Weighted clusters for the spin-1/2 Heisenberg model in a field on the bilayer dice lattice, J = (1, 1, 1), h = 2.5

Spins 1/2 sit on the infinite bilayer dice lattice. Its 2D cell has six sites (A1, A2, B1 to B4), and B2(1,0) is B2 shifted by (1,0) cells. Each cell's 15 bonds form three symmetry classes:
class 1, J₁ = 1: A1–B2, A1–B2(1,0), A1–B2(0,1), A1–B3, A1–B3(−1,0), A1–B3(0,−1), A2–B1, A2–B1(1,0), A2–B1(0,1), A2–B4, A2–B4(−1,0), A2–B4(0,−1) (in a layer, making separate nets)
class 2, J₂ = 1: B1–B2, B3–B4 (rungs, making dimers)
class 3, J₃ = 1: A1–A2 (rungs, making dimers)
H = Σ J Sᵢ·Sⱼ − h Σ Sᶻᵢ counts each bond once, with h = 2.5 and ħ = 1. Bound the ground-state energy per site, e.

Bounds are rounded outwards (lower ones down, upper ones up), and the levels in the term-by-term sum down. Unless stated otherwise, gaps and percentages come from the printed numbers.

Let c₁, c₂, c₃ be the means of ⟨S·S⟩ over each class and m(A), m(B) those of ⟨Sᶻ⟩ over each letter's sites. Then e = 2c₁ + (1/3)c₂ + (1/6)c₃ − (5/6)m(A) − (5/3)m(B). Let each bond take the field (5/14)|J| from an A site and 0.625 |J| from a B site. One bond splits by its total Sᶻ, with levels −0.25 ± √(0.5² + (15/112)²), −27/112, 83/112 in class 1; −0.75, 0.25, −0.375, 0.875 in class 2; −0.75, 0.25, −3/28, 17/28 in class 3. Term by term, e ≥ −2 × 0.7677 − (1/2) × 0.75 = −1.9104.

Any state bounds e from above. These repeat a unit along the given cell vectors, perhaps with commuting or disjoint gates on top, so that interval arithmetic can evaluate them on the infinite lattice.
optimized unit | repeated by | e ≤
six unentangled spins | (1,0) (0,1) | −0.9888
six spins with 15 commuting gates exp(−iθSᶻSᶻ), one a bond, in local axes | (1,0) (0,1) | −1.0673
one 16-site and one 2-site cluster | (1,1) (1,−2) | −1.0442
one 16-site and one 8-site cluster joined by five 4-site and one 3-site gate | (2,−2) (1,1) | −1.0735

For Anderson's cluster bound, spread one cell's total couplings, 12 for c₁, 2 for c₂, 1 for c₃, −5 for m(A) and −10 for m(B), over the matching terms in a cluster, to make an operator W. Averaged over its symmetry copies, ⟨W⟩ = 6e in the ground state, so e ≥ λ/6 for its lowest eigenvalue λ. The weights can be tuned, and other terms added with weights that cancel over equivalent places, since neither changes that average. These are six of 46 clusters tried with tuned weights, each the best trade-off of bound and simplicity in its size range, except V, picked as a weaker contrast:
I, B1 with its four neighbours and one further site: B1, A2, B2, A2(−1,0), A2(0,−1), A1
II, a class-2 bond with its six neighbours: B1, B2, A1, A2, A1(−1,0), A1(0,−1), A2(−1,0), A2(0,−1)
III, a class-1 bond with eight of its nine neighbours: A1, B2, A2, B1, B3(−1,0), B3(0,−1), A1(−1,0), A1(0,−1), B2(1,0), B2(0,1)
IV, a class-1 bond with its nine neighbours and one further site: A1, B2, A2, B1, B3, B3(−1,0), B3(0,−1), A1(−1,0), A1(0,−1), B3(−1,−1), B2(1,0), B2(0,1)
V, a class-1 hexagon with six of its 19 neighbours: A1, B2, A1(−1,0), B2(−1,1), A1(−1,1), B2(0,1), A2, A2(−1,0), A2(−1,1), B1, B1(0,1), B1(−1,1)
VI, a class-1 bond with its nine neighbours and three further sites: A1, B2, A2, B1, B3, B3(−1,0), B3(0,−1), A1(−1,0), A1(0,−1), B3(−1,−1), B2(1,0), B2(0,1), A2(−1,0), A2(0,−1)

The table has certified lower bounds on e, with the number of free weights in brackets. The gap is from a row's best bound to the best trial state's energy, relative to that energy's magnitude, 1.0735.
cluster | sites | bonds by class | equal weights | tuned weights | added pair terms | added three-site terms | gap | seconds
I | 6 | 4+1+1 | −1.3546 | −1.2102 (5) | −1.1972 (15) | −1.1845 (40) | 10% | 0.5
II | 8 | 6+1+3 | −1.1835 | none free | none free | none free | 10% | 0.4
III | 10 | 10+1+1 | −1.3432 | −1.1571 (10) | −1.1387 (38) | −1.1359 (155) | 5.8% | 18
IV | 12 | 13+1+1 | −1.3736 | −1.1398 (14) | −1.1230 (64) | not run | 4.6% | 13
V | 12 | 12+3+3 | −1.2094 | none free | none free | none free | 13% | 0.7
VI | 14 | 15+1+3 | −1.4829 | −1.1313 (17) | −1.1108 (91) | not run | 3.5% | 68
On VI, tuned weights close 86% of the gap from −1.4829 and added pair terms 5.0%. The 10 sites of III beat the 12 of V by 0.0735.

Number the sites of III from 1 to 10. Each row's terms share its weight evenly.
for | terms | equal weight | mean in a ground state of that W | tuned weight
c₁ | 1–2 | 1.2 | −0.184 | 3.35
c₁ | 1–5, 1–6 | 2.4 | −0.354 | 2.25
c₁ | 1–9, 1–10 | 2.4 | −0.288 | 1.96
c₁ | 2–7, 2–8 | 2.4 | −0.267 | 3.68
c₁ | 3–4 | 1.2 | −0.020 | 0.25
c₁ | 5–7, 6–8 | 2.4 | 0.108 | 0.51
c₂ | 2–4 | 2 | −0.467 | 2
c₃ | 1–3 | 1 | −0.340 | 1
m(A) | 1 | −1.25 | −0.273 | −3.25
m(A) | 3 | −1.25 | 0.426 | −0.05
m(A) | 7, 8 | −2.5 | 0.387 | −1.7
m(B) | 2 | −5/3 | 0.013 | −6.66
m(B) | 4 | −5/3 | 0.234 | −1.46
m(B) | 5, 6 | −10/3 | 0.439 | −1.24
m(B) | 9, 10 | −10/3 | 0.474 | −0.64
Equal weights let c₁ be −0.354 on 1–5 but 0.108 on the equivalent 5–7. Tuning gives these two terms the weights 1.1 and 0.26, and both means become −0.264 in a mixture of the tuned W's lowest states. For total Sᶻ = 0, 1, 2, 3, 4, W's lowest levels are −6.7060, −6.8984, −6.9422, −6.7781, −6.2198, and no other sector goes below the least of them. With these rounded weights, interval Cholesky factorization proves W ≥ −6.9422, so e ≥ −1.1571.

That optimum still tells apart operators that the lattice makes equivalent. Added terms equalize the sets (a), (b) and (c) in turn, each the best of up to four tried, using seven of the 28 further free weights.
set | added terms | mean just before its turn | weight
(a) | SˣSˣ + SʸSʸ on 1–4 | 0.166 | −0.49
(a) | SˣSˣ + SʸSʸ on 2–3 | 0.165 | −1.2
(a) | SˣSˣ + SʸSʸ on 3–5, 3–6 | 0.196 | 0.18
(a) | SˣSˣ + SʸSʸ on 3–9, 3–10 | 0.206 | 0.25
(a) | SˣSˣ + SʸSʸ on 4–7, 4–8 | 0.223 | 1.26
(b) | SˣSˣ + SʸSʸ on 1–7, 1–8 | 0.218 | −0.6
(b) | SˣSˣ + SʸSʸ on 7–8 | 0.297 | 0.6
(c) | SˣSˣ + SʸSʸ on 2–9, 2–10 | 0.135 | −1.1
(c) | SˣSˣ + SʸSʸ on 5–6 | 0.153 | 0.52
(c) | SˣSˣ + SʸSʸ on 9–10 | 0.158 | 0.58
The 15 earlier weights are now 3.24, 2.17, 2.11, 4.3, 0.1, 0.08, 2, 1, −3.03, −0.02, −1.95, −7.62, −0.98, −0.62, −0.78. With this rounding, W ≥ −6.8587, so e ≥ −1.1432, a gain of 0.0139. With unrounded weights, the three steps bring 59%, 28% and 13% of the gain. The table's −1.1387 comes from a separate certificate, with all 38 free weights tuned to seven decimals.

The best lower bound is the table's entry for VI with added pair terms, whose certificate isn't printed. So −1.1108 ≤ e ≤ −1.0735, which is 0.0847 to 0.1220 below the unentangled state's −0.9888.
uncertified mean | optimum of cluster VI | best trial state | difference × coefficient in e
c₁ | −0.2407 | −0.2188 | 0.0438
c₂ | −0.0218 | −0.0043 | 0.0058
c₃ | −0.3195 | −0.3135 | 0.0010
m(A) | −0.0016 | −0.0002 | −0.0012
m(B) | 0.3421 | 0.3494 | −0.0122
The last column adds up to 0.0372, which differs from cluster VI's gap of 0.0373 owing to rounding.

Retuning cluster IV, without added terms, at other values of h gives these bounds, beside some of its uncertified means:
h | e ≥ | m(A) | m(B)
1 | −0.8915 | 0.002 | 0.13
1.5 | −0.9507 | −0.03 | 0.25
2 | −1.0360 | −0.04 | 0.30
3 | −1.2619 | 0.03 | 0.36
3.5 | −1.3957 | 0.09 | 0.39
4.5 | −1.7215 | 0.20 | 0.43
Used as a trial state at another h, the original ground state has energy e + (−(1/3)m(A) − (2/3)m(B))(h − 2.5), which can't be below that row's bound. Since e ≤ −1.0735, h = 3.5 gives (1/3)m(A) + (2/3)m(B) ≤ (−1.3957 + 1.0735)/(−1) ≤ 0.323 and h = 1.5 gives (1/3)m(A) + (2/3)m(B) ≥ (−0.9507 + 1.0735)/1 ≥ 0.122.